Hydrogen in a lens-shaped cavity and an electric field

Hard paraboloids keep an electron to r + z < 4 and r − z < 8, with H = −½∇² − 1/r + 0.2z, in atomic units. Enclose E, the lowest level with L_z = 0, in the 3D continuum.

Bounds are rounded outwards (lower ones down, upper ones up), as are the least and greatest ratios before they are added. Gaps come from the printed numbers.

The cavity runs from z = −4 to 2, so the free atom gives E ≥ −0.5 − 0.8.

With ξ = r + z, η = r − z and ψ = f(ξ)g(η), r(H − ε)ψ/ψ = α(ξ) + β(η) − 1, where
  αf = −ξf″ − f′ + (0.05ξ² − ½εξ)f,
  βg = −ηg″ − g′ + (−0.05η² − ½εη)g.
For positive f and g that vanish at the wall, min α + min β ≥ 1 proves E ≥ ε, and max α + max β ≤ 1 proves E ≤ ε, since (H − ε)ψ/ψ then has one sign (Barta). Put ξ = 4t in f and η = 8t in g, with derivatives in t from now on. When a quotient's numerator and denominator are expanded in t^j(1 − t)^(n − j), it is a weighted mean of the ratios of their coefficients.

At ε = −0.7:
  αf = −0.25t f″ − 0.25f′ + (1.4t + 0.8t²)f, and a finite α needs f″(1) = −f′(1),
  f = (1 − t)(43 − 70t + 58t² − 24t³ + 5t⁴) = 43 − 113t + 128t² − 82t³ + 29t⁴ − 5t⁵,
  α = (28.25 − 39.55t + 21.15t² − 6.05t³ + 12.8t⁴ − 12.2t⁵ + 4t⁶)/(43 − 70t + 58t² − 24t³ + 5t⁴),
  with ratios 28.25/43 ≈ 0.6570, 129.95/188 ≈ 0.6912, 247.15/353 ≈ 0.7001, 248.05/368 ≈ 0.6740, 149.8/226 ≈ 0.6628, 51.6/78 ≈ 0.6615, 8.4/12 ≈ 0.7000.
  βg = −0.125t g″ − 0.125g′ + (2.8t − 3.2t²)g, and a finite β needs g″(1) = −g′(1),
  g = (1 − t)(5 − 9t + 10t² − 4t³) = 5 − 14t + 19t² − 14t³ + 4t⁴,
  β = (1.75 + 6.25t − 33.2t² + 56.8t³ − 43.2t⁴ + 12.8t⁵)/(5 − 9t + 10t² − 4t³),
  with ratios 1.75/5 ≈ 0.3500, 15/16 ≈ 0.9375, 9.3/24 ≈ 0.3875, 12.2/22 ≈ 0.5545, 4.55/11 ≈ 0.4136, 1.2/2 ≈ 0.6000.
Since 0.656 + 0.350 > 1, E ≥ −0.7.

At ε = −0.4:
  αf = −0.25t f″ − 0.25f′ + (0.8t + 0.8t²)f,
  f = (1 − t)(6 − 8t + 5t² − t³) = 6 − 14t + 13t² − 6t³ + t⁴,
  α = (3.5 − 4.7t + 2.4t² − 2.4t³ + 3.2t⁴ − 0.8t⁵)/(6 − 8t + 5t² − t³),
  with ratios 3.5/6 ≈ 0.5833, 12.8/22 ≈ 0.5818, 18.6/33 ≈ 0.5636, 11.6/26 ≈ 0.4462, 4.3/11 ≈ 0.3909, 1.2/2 ≈ 0.6000.
  βg = −0.125t g″ − 0.125g′ + (1.6t − 3.2t²)g,
  g = (1 − t)(2 − t + 2t² − t⁴) = 2 − 3t + 3t² − 2t³ − t⁴ + t⁵,
  β = (0.375 + 2.075t − 6.875t² + 9.525t³ − 6.4t⁴ − 1.6t⁵ + 3.2t⁶)/(2 − t + 2t² − t⁴),
  with ratios 0.375/2 ≈ 0.1875, 4.325/11 ≈ 0.3932, 9.125/27 ≈ 0.3380, 10.275/38 ≈ 0.2704, 7.3/31 ≈ 0.2355, −0.7/13 ≈ −0.0538, 0.3/2 ≈ 0.1500.
Since 0.600 + 0.394 < 1, E ≤ −0.4.

Polynomials fitted to flatten α and β do better, and are checked exactly. Numerical solutions guide the fits and each ε. The ranges are taken at ε ≈ E, and gaps are relative to the free level's binding 1/2. Degrees 2, 3 and 4 gave no enclosure.
degree | range of α | range of β | lower | upper | relative gap | seconds
6 | 2.9e-4 | 0.026 | −0.550 | −0.523 | 0.054 | 0.1
8 | 2.4e-6 | 7.6e-4 | −0.53412 | −0.53342 | 0.0014 | 0.1
11 | 7.7e-10 | 5.0e-6 | −0.5337365 | −0.5337319 | 9.2e-6 | 0.1
15 | 2.7e-13 | 2.6e-9 | −0.5337341346 | −0.5337341321 | 5.0e-9 | 0.2
α and β approach the separation constants 0.6171 and 0.3829 (uncertified).

Varying the coefficient of z:
coefficient of z | lower | upper
−0.2 | −0.39424 | −0.39423
0 | −0.42734 | −0.42733
0.2 | −0.53374 | −0.53373
0.4 | −0.78227 | −0.78226
E is concave in that coefficient, so at 0.2 the chords give −1.25 ≤ ⟨z⟩ ≤ −0.53.